Twelve s and d bosons between the U(5), O(6) and SU(3) limits: the lowest L = 2 level

In the interacting boson model of a nucleus, twelve bosons occupy one s and five d states. With n_d the number of d bosons, d̃_m = (−1)^m d_(−m) and T_k = [d† × d̃] coupled to rank k,
H = 9 n_d − Q·Q + n_d², Q = d†s + s†d̃ − 0.2 (√7/2) T₂,
in units of the quadrupole strength. Bound E, the lowest energy with angular momentum L = 2.

After allowing for any numerical error, bounds are rounded outwards (lower ones down, upper ones up), and gaps come from the printed numbers. In the pair matrices, diagonal elements are rounded down, and the others away from zero.

Q = 0.8 Q′ + 0.2 Q″ mixes generators of O(6) and SU(3), so Q·Q = 0.8 Q′·Q′ + 0.2 Q″·Q″ − 0.28 T₂·T₂. In the labels σ of O(6) and τ of O(5), Q′·Q′ = σ(σ + 4) − τ(τ + 3), while Q″·Q″ = C/2 − 3L(L + 1)/8 with the SU(3) Casimir C = λ² + μ² + λμ + 3λ + 3μ, and T₂·T₂ = [4n_d(n_d + 5) − 4τ(τ + 3) + L(L + 1)]/14. So at L = 2, H = f − 0.8 σ(σ + 4) − 0.1 C, with f = 9.4 n_d + 1.08 n_d² + 0.72 τ(τ + 3) + 0.57, and E is at least the sum of the parts' minima. This L allows τ = 1, 2, 4, 5, 7, … with n_d = τ, τ + 2, …, and f is least at n_d = 1, τ = 1. With σ ≤ 12 and C ≤ 24·27 (at λ = 24, μ = 0), E ≥ 13.93 − 153.6 − 64.8 ≥ −204.47. The first two parts both conserve τ, and together are tridiagonal in n_d, since σ(σ + 4) = 12·16 − P†P with P = d̃·d̃ − s². At τ = 1 the diagonal is (−51.67, −43.43, −13.75, 37.37, 109.93, 203.93) and the off-diagonal −0.8·(√1540, √2592, √2772, √2080, √900), with no eigenvalue below −92.92. Next, τ = 2 has none below −83.08, τ = 4 none below −52.05 and τ = 5 none below −30.42, nor do the remaining τ. So E ≥ −92.92 − 64.8 ≥ −157.72.

H is also a sum over 66 pairs, once one-body terms are shared among 11 partners. On the pair states (s², d²) of spin 0, (sd, d²) of spin 2 and d² of spin 4, the pair Hamiltonian, rounded so that its lowest eigenvalues can only fall, is [−0.9091, −4.4722; −4.4722, 3.4836], [−1.6428, 0.7484; 0.7484, 3.6536] and 3.5836, with lowest eigenvalues ≥ −3.6952, −1.7466 and 3.5836. So E ≥ 66·(−3.6952) ≥ −243.89. Fixing ⟨L·L⟩ = 6 gives −156.54. That optimum is no state, since its unrounded moments give ⟨|d†s − s†d̃|²⟩ ≈ −109 and ⟨T₃·T₃⟩ ≈ −12.

Squares of one-body operators can't be negative, so they can be subtracted from H first, as can any multiple of L·L − 6, which vanishes in this sector. The best choice, rounded, is 0.15 (n_d − 3.7)² + 1.75 T₃·T₃ + 0.532 (L·L − 6). The pair matrices become [−0.8919, −4.4722; −4.4722, 13.6336], [−2.0512, 0.7484; 0.7484, 2.9116] and −2.1564, with lowest eigenvalues ≥ −2.1585, −2.1617 and −2.1564. So E ≥ 66·(−2.1617) ≥ −142.68. Unrounded, the bound is −142.55. Reoptimized, it falls to −142.72 without the squares in n_d and −146.33 without T₃·T₃, while any other one kind can be left out to these digits.

The lowest L = 2 states of the three symmetry limits, and diagonalization (339 states), give upper bounds. The relaxations' moments are uncertified.
source | bound on E | ⟨n_d⟩ | ⟨n_d²⟩ | ⟨Q·Q⟩
U(5) vibrator | ≤ −68.06 | 1.00 | 1.00 | 78.07
O(6) γ-soft rotor | ≤ −111.39 | 5.23 | 30.62 | 189.09
SU(3) rotor | ≤ −52.65 | 7.70 | 62.08 | 183.99
diagonalization | ≤ −134.93 | 3.64 | 15.92 | 183.64
with squares (30 ms) | ≥ −142.55 | 3.74 | 14.00 | 190.23
pairs and L·L (20 ms) | ≥ −156.54 | 2.53 | 30.41 | 209.75
So −142.55 ≤ E ≤ −134.93, with the lower bound from the unrounded squares, which aren't printed. Relative to the quadrupole energy 183.64, the gaps are 38% for the separate Casimirs, 12% for the tridiagonal bound, 12% for pairs with ⟨L·L⟩ fixed and 4.1% with squares. Those last two fix only the mean of L·L, and mixing 1/100 of the true L = 24 level into the L = 0 one meets that at the energy (1/100)·236.52 + (99/100)·(−140.62) ≈ −136.85, which no positivity condition could exclude.

Two lower bounds and the upper bound, for even L up to 8:
L | tridiagonal | with squares | E ≤
0 | −164.67 | −145.68 | −140.62
2 | −157.72 | −142.55 | −134.93
4 | −146.55 | −134.73 | −124.35
6 | −130.92 | −122.16 | −109.27
8 | −110.58 | −103.96 | −89.78
E(2) − E(0) lies between −1.93 and 10.75, so these bounds don't order the two.